14 free fermions in a floor plan of eight rectangles

· · A · ·
· · B · ·
· · C D E
F G H · ·

The lettered columns are 1, 3, 2, 1 and 2 wide, and the rows, from the top, 2, 1, 2 and 3 high. Spinless fermions fill the lowest 14 levels λₙ of the continuum −∇² in their union, which has hard walls. Bound each level and the total energy. Which particle numbers close a shell?

Bounds, including those on the gaps between levels, are rounded outwards (lower ones down, upper ones up). Gaps and percentages come from the printed bounds.

With area 34, the Li–Yau bound on the sum is 2π×14²/34 ≥ 36.22. Cutting the region into rectangles, and freeing each side that isn't entirely wall, lowers every level. A rectangle's levels are π² times the sum of (half-waves/length)² along x and y:

piece | size | hard on | levels/π²
AB | 2×3 | left, right, top | (1/2)² + (1/6)² = 5/18; (1/2)² + (1/2)² = 1/2; too high: (1/2)² + (5/6)² = 17/18
C | 2×2 | left | (1/4)² + 0 = 1/16; (1/4)² + (1/2)² = 5/16; (3/4)² + 0 = 9/16; too high: (3/4)² + (1/2)² = 13/16
DE | 3×2 | right, bottom, top | (1/6)² + (1/2)² = 5/18; (1/2)² + (1/2)² = 1/2; too high: (5/6)² + (1/2)² = 17/18
FG | 4×3 | left, bottom, top | (1/8)² + (1/3)² = 73/576; (3/8)² + (1/3)² = 145/576; (1/8)² + (2/3)² = 265/576; (5/8)² + (1/3)² = 289/576; (3/8)² + (2/3)² = 337/576; too high: (5/8)² + (2/3)² = 481/576
H | 2×3 | right, bottom | (1/4)² + (1/6)² = 13/144; (1/4)² + (1/2)² = 5/16; too high: (3/4)² + (1/6)² = 85/144

Hard partitions raise every level:

piece | size | levels/π²
AB | 2×3 | (1/2)² + (1/3)² = 13/36; (1/2)² + (2/3)² = 25/36; too high: 1 + (1/3)² = 10/9
CDE | 5×2 | (1/5)² + (1/2)² = 29/100; (2/5)² + (1/2)² = 41/100; (3/5)² + (1/2)² = 61/100; too high: (4/5)² + (1/2)² = 89/100
FGH | 6×3 | (1/6)² + (1/3)² = 5/36; (1/3)² + (1/3)² = 2/9; (1/2)² + (1/3)² = 13/36; (1/6)² + (2/3)² = 17/36; (1/3)² + (2/3)² = 5/9; (2/3)² + (1/3)² = 5/9; (1/2)² + (2/3)² = 25/36; (5/6)² + (1/3)² = 29/36; (2/3)² + (2/3)² = 8/9; too high: (1/6)² + 1 = 37/36

Crouzeix–Raviart levels μₙ on triangles of diameter at most h give 1/λₙ ≤ 1/μₙ + (0.1893h)² (Liu). This proves λ₁₆ ≥ 8.47, which lets the Lehmann–Goerisch method turn 15 piecewise polynomial Ritz functions into lower bounds. Level by level, there are four lower bounds and two upper ones:

n | ≥ cut | ≥ enclosing 9×8 box | ≥ Liu | ≥ Lehmann | ≤ Ritz | ≤ partitioned
1 | 0.616 | 0.276 | 1.296 | 1.30379 | 1.30380 | 1.371
2 | 0.891 | 0.641 | 1.873 | 1.89466 | 1.89467 | 2.194
3 | 1.250 | 0.738 | 2.211 | 2.23028 | 2.23029 | 2.863
4 | 2.484 | 1.104 | 3.111 | 3.13779 | 3.13780 | 3.565
5 | 2.741 | 1.250 | 3.285 | 3.31431 | 3.31432 | 3.565
6 | 2.741 | 1.509 | 3.644 | 3.67587 | 3.67588 | 4.047
7 | 3.084 | 1.713 | 4.233 | 4.28613 | 4.28616 | 4.661
8 | 3.084 | 1.875 | 4.820 | 4.87773 | 4.87777 | 5.484
9 | 4.540 | 2.103 | 5.166 | 5.23448 | 5.23451 | 5.484
10 | 4.934 | 2.484 | 5.374 | 5.45192 | 5.45195 | 6.021
11 | 4.934 | 2.566 | 5.775 | 5.85847 | 5.85856 | 6.854
12 | 4.951 | 2.589 | 6.486 | 6.58740 | 6.58755 | 6.854
13 | 5.551 | 2.954 | 7.317 | 7.46197 | 7.46299 | 7.951
14 | 5.774 | 3.200 | 7.693 | 7.85947 | 7.86074 | 8.773

Below, bracketing sums the cut and partitioned columns, and the finer Liu row and the last row sum theirs. The other rows are separate runs. Rows with a polynomial degree use Lehmann–Goerisch and Ritz, on meshes that are plain or graded towards the re-entrant corners. Liu's totals are compared with the last upper bound.

method | size | total ≥ | total ≤ | gap/upper | time
bracketing | 5 and 3 pieces | 47.5 | 69.7 | 32% | –
Liu, h = 0.90 | 366 edges | 51.98 | – | 18% | 30 ms
Liu, h = 0.23 | 6216 edges | 62.28 | – | 1.4% | 0.5 s
degree 2 | 103 functions | no bound, as Ritz value 15 is 8.781 | 66.66 | – | 5 ms
degree 3 | 253 functions | 60.3 | 63.5 | 5.0% | 20 ms
degree 3, graded | 559 functions | 61.7 | 63.4 | 2.7% | 30 ms
degree 5, graded | 2491 functions | 63.1742 | 63.1770 | 0.0044% | 0.1 s

With λ₁₅ ≥ 8.22343, the lower bounds' mean spacing is 0.494. The widest proved gaps follow three particles (at least 0.907, or 1.8 spacings), twelve particles (at least 0.874, or 1.8 spacings) and eleven particles (at least 0.728, or 1.5 spacings). Even the narrowest, after four particles, is at least 0.17, so all 14 levels are simple.